Temple's bound by hand for the lowest S level of charges −2, −3, +7 with masses 3, 1, ∞

Particles 1, 2 and 3 have charges −2, −3, +7 and masses 3, 1, ∞, and move in continuous space. With ħ = 1,
H = p₁²/6 + p₂²/2 − 14/r₁ − 21/r₂ + 6/r₁₂,
where r₁ and r₂ are measured from particle 3.
The S sector has L = 0 and even parity. Its continuum starts at E∞ = −294, the 1s energy of the pair (1, 3). Enclose its lowest level E₁ with a single exponential, relative to the binding energy B = E∞ − E₁.

Bounds are rounded outwards (lower ones down, upper ones up). Gaps and the final percentages come from the printed numbers.

The next level. Removing the positive term 6/r₁₂ lowers the first levels to −514.5 (1s1s), −349.125 (1s2s) and −318.5 (1s3s). On 1s1s and 1s2s, r₁₂ has the matrix D ≈ [0.08157, −0.02471; −0.02471, 0.2885], and by Cauchy–Schwarz 1/r₁₂ is at least the operator that is D⁻¹ on them and 0 elsewhere (Bazley's projection). Adding 6D⁻¹ to their energies gives [−438.984, 6.468; 6.468, −327.774], with eigenvalues −439.36 and −327.40. 1s3s and the higher states stay put, so, rounding down, E₂ ≥ −327.4. With no level in between, (H − E₁)(H + 327.4) ≥ 0, which is Temple's E₁ ≥ ⟨H⟩ − σ²/(−327.4 − ⟨H⟩) for a state with ⟨H⟩ < −327.4 and variance σ².

An uncorrelated function. Take φ = exp(−41.5r₁ − 18r₂), with θᵢ the angle at particle i:
Hφ/φ = −10777/24 − 1/(6r₁) − 3/r₂ + 6/r₁₂.
Here ⟨1/r₁⟩ = 41.5, ⟨1/r₂⟩ = 18 and ⟨1/r₁₂⟩ ≈ 15.2037, so ⟨H⟩ ≈ −449.042 − 6.917 − 54.000 + 91.222 = −418.737, which rounds up to −418.73. Also ⟨1/r₁₂²⟩ ≈ 406.894, ⟨1/r₁²⟩ = 3444.5, ⟨1/(r₁r₁₂)⟩ ≈ 678.635, ⟨1/r₂²⟩ = 648 and ⟨1/(r₂r₁₂)⟩ ≈ 383.602. The covariances of 1/r₁, 1/r₂ and 1/r₁₂ are
[1722.3, 0, 47.681; 0, 324.00, 109.94; 47.681, 109.94, 175.74].
Weighted by the coefficients in Hφ/φ, the diagonal gives 48 + 2916 + 6327 and the cross terms −4053, so σ² ≈ 5238. Subtracting 5238/91.33 gives −476.1 ≤ E₁ ≤ −418.73.

A correlated function. Take φ = exp(−42r₁ − 20.5r₂ + 3.15r₁₂):
Hφ/φ = −510.74 − 0.5/r₂ + 1.8/r₁₂ + 44.1 cos θ₁ + 64.575 cos θ₂.
Here ⟨1/r₂⟩ ≈ 17.816, ⟨1/r₁₂⟩ ≈ 14.319, ⟨cos θ₁⟩ ≈ 0.41593 and ⟨cos θ₂⟩ ≈ 0.85215, so ⟨H⟩ ≈ −510.7400 − 8.9080 + 25.7742 + 18.3425 + 55.0276 = −420.5037, which rounds up to −420.50. The covariances of 1/r₂, 1/r₁₂, cos θ₁ and cos θ₂ are
[332.0, 103.9, 2.474, −2.312; 103.9, 149.1, −0.6659, −1.364; 2.474, −0.6659, 0.2756, −0.03248; −2.312, −1.364, −0.03248, 0.07225].
Weighted by the coefficients in Hφ/φ, the diagonal gives 83.0 + 483.1 + 536.0 + 301.3 and the cross terms −754.6, so σ² ≈ 649. Subtracting 649/93.1 gives −427.48 ≤ E₁ ≤ −420.50.

For scale, a separate calculation with 126 Hylleraas terms gives −421.3864 ≤ E₁ ≤ −421.3842, whose upper end gives B ≈ 127. These are several choices of exp(−αr₁ − βr₂ + γr₁₂), some tuned on a coarse grid:
choice | α, β, γ | E₁ ≤ | σ² | E₁ ≥ | gap/B
hydrogenic | 42, 21, 0 | −411.83 | 7850 | −504.9 | 0.73
tuned for ⟨H⟩ at γ = 0 | 40.5, 17, 0 | −419.32 | 5690 | −481.3 | 0.49
tuned for Temple at γ = 0 | 41.5, 18, 0 | −418.73 | 5238 | −476.1 | 0.45
tuned for ⟨H⟩ | 41.5, 19, 2.25 | −420.86 | 1259 | −434.34 | 0.11
tuned for Temple | 42, 20.5, 3.15 | −420.50 | 649 | −427.48 | 0.055
exact cusps | 42, 21, 4.5 | −419.5684 | 1320 | −433.90 | 0.11

One more term, ψ = (1 + t f) exp(−42r₁ − 20.5r₂ + 3.15r₁₂), with t chosen for the lower bound:
f | t | E₁ ≤ | σ² | E₁ ≥ | gap/B
r₁₂² | −3.9 | −419.933 | 589.2 | −426.31 | 0.050
r₁r₂ cos θ₃ | 15 | −420.918 | 358.4 | −424.76 | 0.030
(r₁ − r₂)² | 1.9 | −420.64 | 607 | −427.16 | 0.051
r₂² | 5.2 | −420.667 | 607 | −427.18 | 0.051
The table leaves out f = r₁₂, r₁r₂, r₁, r₂ and (r₁₂ − r₂), each of which removes under 3% of the lower bound's error. For f = r₁r₂ cos θ₃, in Lehmann's form, E₁ ≥ −327.4 + ‖(H + 327.4)ψ‖²/⟨ψ|H + 327.4|ψ⟩ ≈ −327.4 − (9317 − 31.98t + 0.9050t²)/(93.10 + 0.01415t − 0.001991t²), which at t = 15 is at least −424.76.

Measured from −421.3842, that function's upper bound is 0.37% of B higher and its lower bound 2.7% lower, against 73% without repulsion. Bazley's small matrix itself gives E₁ ≥ −439.4, which is 14% lower.